Consistent marginals for a spin-½ chain with XXZ, ZX, X and Z terms

Each site n ∈ ℤ has a spin ½, with Pauli matrices Xₙ, Yₙ, Zₙ, and

H = Σₙ [XₙXₙ₊₁Zₙ₊₂ + ZₙXₙ₊₁ − 0.75 Xₙ − Zₙ].

Bound the ground-state energy per site, e, by requiring a cluster's density matrix to look translation invariant.

Gaps and percentages come from the printed, rounded numbers, unless stated otherwise.

On sites 1…4, sharing each term equally among its copies gives

K = (1/2) (X₁X₂Z₃ + X₂X₃Z₄) + (1/3) (Z₁X₂ + Z₂X₃ + Z₃X₄) − (3/16) (X₁ + X₂ + X₃ + X₄) − (1/4) (Z₁ + Z₂ + Z₃ + Z₄),

whose translates add up to H. The lowest of the 16 levels of K is −1.7151. So e ≥ −1.716 (bounds are verified and rounded outwards). Averaged over translations, the true state has the same reduced density matrix (marginal) on sites 1, 2, 3 and on 2, 3, 4, and minimizing ⟨K⟩ under that condition raises the bound to −1.416. To see what matters, each row below requires one more operator to have the same mean on all its copies in the cluster. Each was picked for its gain and simplicity, from up to 13 tried at that step.

operator | copies' means in the previous optimal density matrix | e ≥ | part of the full gain so far | lost if only this row is dropped (from unrounded values)
Xₙ | 0.67, −0.55, 0.36, −0.02 | −1.585 | 44% | 3%
Zₙ | −0.04, −0.06, 0.16, 0.77 | −1.477 | 80% | 13%
XₙXₙ₊₁ | 0.01, −0.12, 0.08 | −1.466 | 83% | 3%
XₙZₙ₊₁ | 0.05, −0.16, −0.09 | −1.458 | 86% | 5%
ZₙXₙ₊₁ | −0.57, −0.47, −0.67 | −1.446 | 90% | 4%

The multipliers of these conditions add terms that cancel between translates. Rounded, they give the certificate

K′ = 0.5 X₁X₂Z₃ + 0.5 X₂X₃Z₄ + 0.4 Z₁X₂ + 0.4 Z₂X₃ + 0.2 Z₃X₄ − 0.14 X₁ − 0.28 X₂ − 0.21 X₃ − 0.12 X₄ − 0.32 Z₁ − 0.34 Z₂ − 0.22 Z₃ − 0.12 Z₄ − 0.08 X₂X₃ + 0.08 X₃X₄ + 0.1 X₁Z₂ − 0.12 X₂Z₃ + 0.02 X₃Z₄.

The lowest of the 16 levels of K′ is −1.4525. So e ≥ −1.453. The last row's −1.446 uses the multipliers before rounding, and the full −1.416 uses all the conditions, in separate certificates.

Matrix-product states of bond dimension χ give e ≤ −1.266 (χ = 2), −1.281 (χ = 4), −1.2863 (χ = 8) and −1.2866 (χ = 16 to 32). The best product state found has −1.1222, so the correlation energy is about 0.1644. The table's three lower bounds impose no condition, equal means for the terms of H, and equal marginals. The gap from the third to −1.2866 is given relative to the correlation energy.

cluster | states | no condition | terms of H | marginals | gap | time
1, 2, 3 | 8 | −23/12 | −1.641 | −1.641 | 216% | 0.2 s
1…4 | 16 | −1.716 | −1.467 | −1.416 | 79% | 0.01 s
1…5 | 32 | −1.553 | −1.370 | −1.322 | 22% | 0.02 s
1…6 | 64 | −1.490 | −1.344 | −1.316 | 18% | 0.1 s
1…7 | 128 | −1.490 | −1.327 | −1.2948 | 5.0% | 2 s

Hence −1.2948 ≤ e ≤ −1.2866. The lower bound comes from the marginals on sites 1…7, by a separate certificate that is not printed. On sites 1…7, operators outside H close 80% of the gap left at −1.327.

uncertified mean | optimum on 4 spins | on 7 | trial state
XₙXₙ₊₁Zₙ₊₂ | −0.620 | −0.429 | −0.382
ZₙXₙ₊₁ | −0.587 | −0.383 | −0.271
Xₙ | 0.108 | 0.047 | −0.018
Zₙ | 0.127 | 0.447 | 0.647
XₙXₙ₊₁ | −0.058 | −0.190 | −0.277
XₙZₙ₊₁ | 0.013 | −0.110 | −0.157

The optimum has entropy 1.34 bits on sites 1…4 but 1.74 on 1, 2, 3, a drop that no translation-invariant state can have. On 1…7 the drop is 0.070 bits.

With coefficient g on O = Zₙ, equal marginals within sites 1…6 and freshly optimized trial states with χ ≤ 16 give:

g | e ≥ | e ≤ | product state | gap | ⟨O⟩ at the optimum | in the trial state
−0.25 | −1.467 | −1.456 | −1.334 | 9.0% | −0.435 | −0.457
−0.5 | −1.368 | −1.348 | −1.208 | 14% | −0.355 | −0.402
−1 | −1.316 | −1.2866 | −1.1222 | 18% | 0.432 | 0.648
−1.5 | −1.6938 | −1.6926 | −1.5365 | 0.77% | 0.874 | 0.880
−2 | −2.14651 | −2.14636 | −2.00791 | 0.11% | 0.928 | 0.929